Confining the equilibrium size of ¹Σg⁺ in two electrons on charges 1, 3/2 and 1 (line)

Two electrons move in the continuum around fixed point charges: X(1), X(2) and X(3) lie on a line in that order, with spacing R. In atomic units Ĥ = h₁ + h₂ + 1/r₁₂ + C/R, with h = −∇²/2 − 1/r_X(1) − (3/2)/r_X(2) − 1/r_X(3). Here C/R is the centres' exact repulsion, so C is 2·(3/2)/1 + 1/2 = 3.5. The point group is D∞h, of whose rotations about the z axis only multiples of 45° are used to sort the states. E(R) is the lowest level in ¹Σg⁺ (totally symmetric). Where is its minimum, with the shape held fixed?

Bounds are rounded outwards (lower ones down, upper ones up), and each chord's constant term comes from its rounded slope. Gaps and percentages come from the printed numbers, and the gaps are rounded up.

At each size, h is replaced by certified lower bounds on its levels, and 1/r₁₂ by the smaller (Q r₁₂ Q)⁻¹ on a set Q of orbital pairs. That is Bazley's lower bound on E, and it also gives a ρ below the next level. A normalized ψ of K correlated Gaussians gives the upper bound λ, with residual r = (Ĥ − λ)ψ. For a shift c that makes Ĥ + c positive, (Ĥ − E)(Ĥ − ρ)/(Ĥ + c) ≥ 0. This weighted form of Temple's inequality puts E within the gap μ(ρ + c)/(ρ − λ) of λ, for a certified μ ≥ ⟨r|(Ĥ + c)⁻¹|r⟩, rounded up far enough to cover the rounding of λ. An uncertified scan with a small basis locates the well and guides the choice of sizes. At R = 1.75, where ρ = −0.911 and c = 6.2:

K | λ | weighted gap
8 | −1.747 | 0.0192·5.289/0.836 ≤ 0.122
16 | −1.7557 | 0.00381·5.289/0.8447 ≤ 0.0239
32 | −1.75711 | 0.000534·5.289/0.84611 ≤ 0.00334
64 | −1.757312 | 4.28×10⁻⁵·5.289/0.846312 ≤ 0.000268
128 | −1.7573274 | 3.07×10⁻⁶·5.289/0.8463274 ≤ 0.0000192
256 | −1.75732846 | 4.10×10⁻⁷·5.289/0.84632846 ≤ 0.00000257

The well's lowest upper bound is U = −1.75732846, at R = 1.75. Other sizes, each with its own c, can do with fewer Gaussians where they lie well above that:

R | Bazley | ρ | K | λ | weighted gap | best lower bound L | seconds
0.45 | 0.6421 | 2.833 | 8 | 0.7130 | 0.0210·8.856/2.1200 ≤ 0.0878 | 0.6421 | 6.3
1 | −1.5655 | −0.123 | 16 | −1.5213 | 0.00325·6.177/1.3983 ≤ 0.0144 | −1.5357 | 6.8
1.46 | −1.7747 | −0.697 | 64 | −1.739521 | 4.19×10⁻⁵·5.506/1.042521 ≤ 0.000222 | −1.739743 | 10
1.64 | −1.7888 | −0.837 | 128 | −1.7553477 | 3.42×10⁻⁶·5.229/0.9183477 ≤ 0.0000195 | −1.7553672 | 23
1.708 | −1.7902 | −0.884 | 128 | −1.7570896 | 3.07×10⁻⁶·5.267/0.8730896 ≤ 0.0000186 | −1.7571082 | 24
1.732 | −1.7902 | −0.900 | 256 | −1.75729726 | 3.80×10⁻⁷·5.28/0.85729726 ≤ 0.00000235 | −1.75729961 | 70
1.74 | −1.7902 | −0.905 | 256 | −1.75732375 | 4.33×10⁻⁷·5.284/0.85232375 ≤ 0.00000269 | −1.75732644 | 67
1.75 | −1.7899 | −0.911 | 256 | −1.75732846 | 4.10×10⁻⁷·5.289/0.84632846 ≤ 0.00000257 | −1.75733103 | 56
1.753 | −1.7900 | −0.914 | 256 | −1.75732387 | 3.35×10⁻⁷·5.29/0.84332387 ≤ 0.00000211 | −1.75732598 | 71
1.761 | −1.7897 | −0.918 | 256 | −1.75729825 | 3.89×10⁻⁷·5.295/0.83929825 ≤ 0.00000246 | −1.75730071 | 64
1.785 | −1.7894 | −0.933 | 128 | −1.7571089 | 2.96×10⁻⁶·5.107/0.8241089 ≤ 0.0000184 | −1.7571273 | 20
1.85 | −1.7886 | −0.972 | 128 | −1.7558422 | 3.40×10⁻⁶·5.137/0.7838422 ≤ 0.0000223 | −1.7558645 | 20
2.03 | −1.7795 | −1.063 | 64 | −1.748012 | 4.51×10⁻⁵·5.213/0.685012 ≤ 0.000344 | −1.748356 | 8.3
2.5 | −1.7468 | −1.233 | 64 | −1.714267 | 4.76×10⁻⁵·4.967/0.481267 ≤ 0.000492 | −1.714759 | 8.5
3.7 | −1.6728 | −1.443 | 32 | −1.6327 | 0.000539·5.212/0.1897 ≤ 0.0149 | −1.6476 | 6.3
6.5 | −1.5936 | −1.549 | 128 | −1.55637 | 2.21×10⁻⁶·5.513/0.00737 ≤ 0.00166 | −1.55803 | 18
12 | −1.5910 | −1.568 | 8 | −1.578 | 0.00982·5.741/0.010 ≤ 5.638 | −1.5910 | 13

Scaling lengths by R turns R²Ĥ into a kinetic energy plus R times a fixed potential, so R²E is concave and lies above its chords. Between sizes a and b, R²(E − U) is therefore at least its own chord less |U|(R − a)(b − R). Give each size with L > U the reach w = R√((L − U)/|U|), rounded down. By Cauchy–Schwarz, E stays above U between two sizes whose reaches add up to more than the step between them:

R | L − U | w | w + next w, against the step
0.45 | 2.39942846 | 0.525 | 0.88 > 0.55
1 | 0.22162846 | 0.355 | 0.501 > 0.46
1.46 | 0.01758546 | 0.146 | 0.2007 > 0.18
1.64 | 0.00196126 | 0.0547 | 0.0738 > 0.068
1.708 | 0.00022026 | 0.0191 | 0.02611 > 0.024
1.732 | 0.00002885 | 0.00701 | 0.00887 > 0.008
1.74 | 0.00000202 | 0.00186 | —
1.75 | −0.00000257 | no reach | —
1.753 | 0.00000248 | 0.00208 | 0.00907 > 0.008
1.761 | 0.00002775 | 0.00699 | 0.02599 > 0.024
1.785 | 0.00020116 | 0.019 | 0.0723 > 0.065
1.85 | 0.00146396 | 0.0533 | 0.1983 > 0.18
2.03 | 0.00897246 | 0.145 | 0.534 > 0.47
2.5 | 0.04256946 | 0.389 | 1.313 > 1.2
3.7 | 0.10972846 | 0.924 | 3.104 > 2.8
6.5 | 0.19929846 | 2.18 | 5.87 > 5.5
12 | 0.16632846 | 3.69 | —

For small R, uniting the centres and dropping the electrons' repulsion (1s², charge 7/2) gives E ≥ −12.25 + 3.5/R, which is at least −0.59 up to R = 0.3. Its reach there is 0.244, and 0.769 > 0.15 joins it to R = 0.45. Over R ≤ 12, then, E is lowest between R = 1.74 and 1.753 (±0.37%), which proves a local minimum. The chords there, rounded down to R²E ≥ 5.35350491 − 6.13447497R and 5.38199969 − 6.15075770R, keep E above −1.7573433 and −1.7573311, so that minimum is in [−1.7573433, −1.75732846]. E is at least −1.55803 at R = 6.5 and down to −1.578 or less at 12, so a barrier separates the well from the latter size. Scaling a trial function of kinetic energy T from its own size a gives E(R) ≤ T(a/R)² + (λ − T)(a/R). That is weakest between R = 6.5 and 12, where T = 1.5283 and 1.6196, and keeps E below −1.41 all the way. So the barrier is between 0.19929846 and 0.3473433 high. The minimum is between 0.13232846 and 0.1323433 below separated centres with one 1s electron on a charge 3/2 and one 1s electron on a charge 1 (−9/8 − 1/2 = −1.625), a depth known to ±0.0056%. Other ways of breaking up, or of changing shape, may lie lower. Bazley's bounds alone first exceed U at R = 1 and 2.5, going outwards.